Weighted clusters for the transverse-field Ising ferromagnet on the doubly decorated CdSO₄ net, J = (−1, −1, −1, −1), h = 1

Spins 1/2 with Pauli matrices X, Y, Z sit on the infinite CdSO₄ net with two extra sites in a row on every bond. Its 3D cell has ten sites (A1, A2, B1 to B4, C1 to C4), and B2(1,0,0) is B2 shifted by (1,0,0) cells. Each cell's twelve bonds form four symmetry classes:
class 1, J₁ = −1: A1–B1, A1–B2, A2–B3, A2–B4 (making three-site paths)
class 2, J₂ = −1: B1–B2(1,0,0), B3–B4(0,1,0) (making dimers)
class 3, J₃ = −1: A1–C1, A1–C2, A2–C3, A2–C4 (making three-site paths)
class 4, J₄ = −1: C1–C4(0,0,1), C2–C3 (making dimers)
H = Σ J ZᵢZⱼ − h Σ Xᵢ counts each bond once, with h = 1. Bound the ground-state energy per site, e.

Bounds are rounded outwards (lower ones down, upper ones up). Gaps and percentages come from the printed numbers.

Let z₁, z₂, z₃, z₄ be the means of ⟨ZZ⟩ over each class and x(A), x(B), x(C) those of ⟨X⟩ over each letter's sites. Then e = −0.4 z₁ − 0.2 z₂ − 0.4 z₃ − 0.2 z₄ − 0.2 x(A) − 0.4 x(B) − 0.4 x(C). A site's X term anticommutes with its half of its bonds, of norm 2 at an A site, 1 at a B site and 1 at a C site. Their squares add, so e ≥ −(1/5)√(1² + 2²) − (2/5)√(1² + 1²) − (2/5)√(1² + 1²) ≥ −1.5786.

Any state bounds e from above. These repeat a unit along the given cell vectors, perhaps with commuting or disjoint gates on top, so that interval arithmetic can evaluate them on the infinite lattice.
optimized unit | repeated by | e ≤
ten unentangled spins | (1,0,0) (0,1,0) (0,0,1) | −1.4216
ten spins with 12 commuting gates exp(−iθSᶻSᶻ), one a bond, in local axes | (1,0,0) (0,1,0) (0,0,1) | −1.4278
one 11-site and one 9-site cluster | (1,1,0) (1,0,−1) (1,−1,0) | −1.4268
one 10-site cluster joined by two 4-site gates | (1,0,0) (0,1,0) (0,0,1) | −1.4282

For Anderson's cluster bound, spread one cell's total couplings, −4 for z₁, −2 for z₂, −4 for z₃, −2 for z₄, −2 for x(A), −4 for x(B) and −4 for x(C), over the matching terms in a cluster, to make an operator W. Averaged over its symmetry copies, ⟨W⟩ = 10e in the ground state, so e ≥ λ/10 for its lowest eigenvalue λ. The weights can be tuned, and other terms added with weights that cancel over equivalent places, since neither changes that average. These are three of 27 clusters tried with tuned weights, each the best trade-off of bound and simplicity in its size range:
I, A1 with its four neighbours and four further sites: A1, B1, B2, C1, C2, B1(−1,0,0), B2(1,0,0), C3, C4(0,0,1)
II, A1 with its four neighbours and six further sites: A1, B1, B2, C1, C2, B1(−1,0,0), B2(1,0,0), C3, C4(0,0,1), A2, A2(0,0,1)
III, a class-4 bond with its two neighbours and eight further sites: C1, C4(0,0,1), A1, A2(0,0,1), B1, B2, B3(0,0,1), B4(0,0,1), B1(−1,0,0), B2(1,0,0), B3(0,−1,1), B4(0,1,1)

The table has certified lower bounds on e, with the number of free weights in brackets. The gap is from a row's best bound to the best trial state's energy, relative to that energy's magnitude, 1.4282.
cluster | sites | bonds by class | equal weights | tuned weights | added pair terms | added three-site terms | gap | seconds
I | 9 | 2+2+2+2 | −1.4731 | −1.4308 (2) | none free | none free | 0.18% | 0.3
II | 11 | 2+2+4+2 | −1.4816 | −1.4292 (4) | −1.4292 (9) | −1.4292 (23) | 0.070% | 2
III | 12 | 4+4+2+1 | −1.4513 | −1.4306 (1) | none free | not run | 0.17% | 2
On II, tuned weights close 98% of the gap from −1.4816, added pair terms none and added three-site terms none.

Number the sites of I from 1 to 9. Each row's terms share its weight evenly.
for | terms | equal weight | mean in a ground state of that W | tuned weight
z₁ | 1–2, 1–3 | −4 | 0.870 | −4
z₂ | 2–7, 3–6 | −2 | 0.630 | −2
z₃ | 1–4, 1–5 | −4 | 0.870 | −4
z₄ | 4–9, 5–8 | −2 | 0.630 | −2
x(A) | 1 | −2 | 0.292 | −2
x(B) | 2, 3 | −2 | 0.412 | −3.1
x(B) | 6, 7 | −2 | 0.755 | −0.9
x(C) | 4, 5 | −2 | 0.412 | −3.1
x(C) | 8, 9 | −2 | 0.755 | −0.9
Equal weights let x(C) be 0.412 on site 4 but 0.755 on the equivalent site 8. Tuning gives these two terms the weights −1.6 and −0.45, and both means become 0.520 in a mixture of the tuned W's lowest states. With these rounded weights, interval Cholesky factorization proves W ≥ −14.3082, so e ≥ −1.4309. The table's −1.4308 comes from a separate certificate, with the weights tuned to seven decimals.

The best lower bound is the table's entry for II with tuned weights, whose certificate isn't printed. So −1.4292 ≤ e ≤ −1.4282. Quantum Monte Carlo on 1440 sites at temperature 1/10 gives an uncertified −1.4283 ± 0.0003.

Retuning cluster II, without added terms, at other values of h gives these bounds, beside some of its uncertified means:
h | e ≥ | x(A) | x(B) | x(C)
0.25 | −1.2141 | 0.06 | 0.13 | 0.13
0.5 | −1.2566 | 0.13 | 0.25 | 0.25
0.75 | −1.3279 | 0.21 | 0.38 | 0.38
1.25 | −1.5645 | 0.47 | 0.66 | 0.65
1.5 | −1.7383 | 0.65 | 0.80 | 0.79
2 | −2.1621 | 0.84 | 0.92 | 0.92
Used as a trial state at another h, the original ground state has energy e + (−0.2 x(A) − 0.4 x(B) − 0.4 x(C))(h − 1), which can't be below that row's bound. Since e ≤ −1.4282, h = 1.25 gives 0.2 x(A) + 0.4 x(B) + 0.4 x(C) ≤ (−1.5645 + 1.4282)/(−0.25) ≤ 0.546 and h = 0.75 gives 0.2 x(A) + 0.4 x(B) + 0.4 x(C) ≥ (−1.3279 + 1.4282)/0.25 ≥ 0.401.